Building the Kantorovich potential of three electrons on 8 sites of a triangular lattice

A finite lattice model has three electrons, at most one per site. Along two unit vectors at 60°, the sites are A (3,0), B (0,1), C (1,1), D (2,1), E (1,2), F (2,2), G (0,3), H (2,3):

       A
  B C D
     E F
    G   H

The softened Coulomb pair energy 240/(r + 2) is rounded to w = 80, 64, 60, 52, 48, 44 at squared distances r² = 1, 3, 4, 7, 9, 12. The mean occupations are ρ = A 0.1, B 0.2, C 0.9, D 0.2, E 0.3, F 0.3, G 0.1, H 0.9. A plan is a mixture of configurations (lists of occupied sites) with these means, and V is the least mean repulsion of any plan. No quantum state with these occupations has less.

The pair energies are
   B  C  D  E  F  G  H
A 52 64 80 60 64 48 52
B    80 60 64 52 60 44
C       80 80 64 64 52
D          80 80 60 60
E             80 80 64
F                64 80
G                   60

Given any potential u on the sites, call a configuration's repulsion minus its sum of u its net energy. If c is the lowest of the 56 net energies, averaging gives V ≥ c + Σ u_i ρ_i. Start from the Hartree potential Σ_{j≠i} w_ij ρ_j, rounded: u = A 173, B 170, C 135, D 200, E 196, F 193, G 184, H 122. The lowest are AFG, BDG, with c = 176 − 173 − 193 − 184 = −374, so V ≥ −374 + 457.7 = 83.7.

If every lowest configuration has at most k electrons in a set S, but ρ(S) > k, raising u on S by δ gains δ(ρ(S) − k), until a fuller configuration ties. Each step scans many sets for an S with a large gain. It lists the configurations that are lowest, then one that ties with them soonest and its present net energy.
1. S = CH has ρ = 1.8 but gets none from AFG, BDG. BDH has 1 there, at 164 − 170 − 200 − 122 = −328, so δ = 46. Now u = (173, 170, 181, 200, 196, 193, 184, 168), c = −374, V ≥ 166.5.
2. S = CH has ρ = 1.8 but gets at most 1 from AFG, BDG, BDH. CDH has 2 there, at 192 − 181 − 200 − 168 = −357, so δ = 17. Now u = (173, 170, 198, 200, 196, 193, 184, 185), c = −391, V ≥ 180.1.
3. S = BCEF has ρ = 1.7 but gets 1 from BDH, CDH, CGH. CEH has 2 there, at 196 − 198 − 196 − 185 = −383, so δ = 8. Now u = (173, 178, 206, 200, 204, 201, 184, 185), c = −399, V ≥ 185.7.
4. S = ABCFH has ρ = 2.4 but gets 2 from BDH, CDH, CEH, CFG, CGH. ACH has 3 there, at 168 − 173 − 206 − 185 = −396, so δ = 3. Now u = (176, 181, 209, 200, 204, 204, 184, 188), c = −405, V ≥ 186.9.
5. S = BC has ρ = 1.1 but gets 1 from ACH, BDH, CDH, CEH, CFG, CFH, CGH. BCH has 2 there, at 176 − 181 − 209 − 188 = −402, so δ = 3. Now u = (176, 184, 212, 200, 204, 204, 184, 188), c = −408, V ≥ 187.2.

The lowest configurations can now be mixed into ρ, and such a plan attains the bound:
probability | configuration | repulsion | sum of u
0.3 | CEH | 80 + 52 + 64 = 196 | 604
0.2 | CFH | 64 + 52 + 80 = 196 | 604
0.1 | ACH | 64 + 52 + 52 = 168 | 576
0.1 | BCH | 80 + 44 + 52 = 176 | 584
0.1 | BDH | 60 + 44 + 60 = 164 | 572
0.1 | CDH | 80 + 52 + 60 = 192 | 600
0.1 | CFG | 64 + 64 + 64 = 192 | 600
Hence V = 0.3·196 + 0.2·196 + 0.1·168 + 0.1·176 + 0.1·164 + 0.1·192 + 0.1·192 = 187.2, which is 41.52 below the mean field, Σ_{i<j} w_ij ρ_i ρ_j = 228.72. Relative to that 41.52, the gap was 249% initially, 50% after step 1, 3.6% after step 3 and 0.72% after step 4.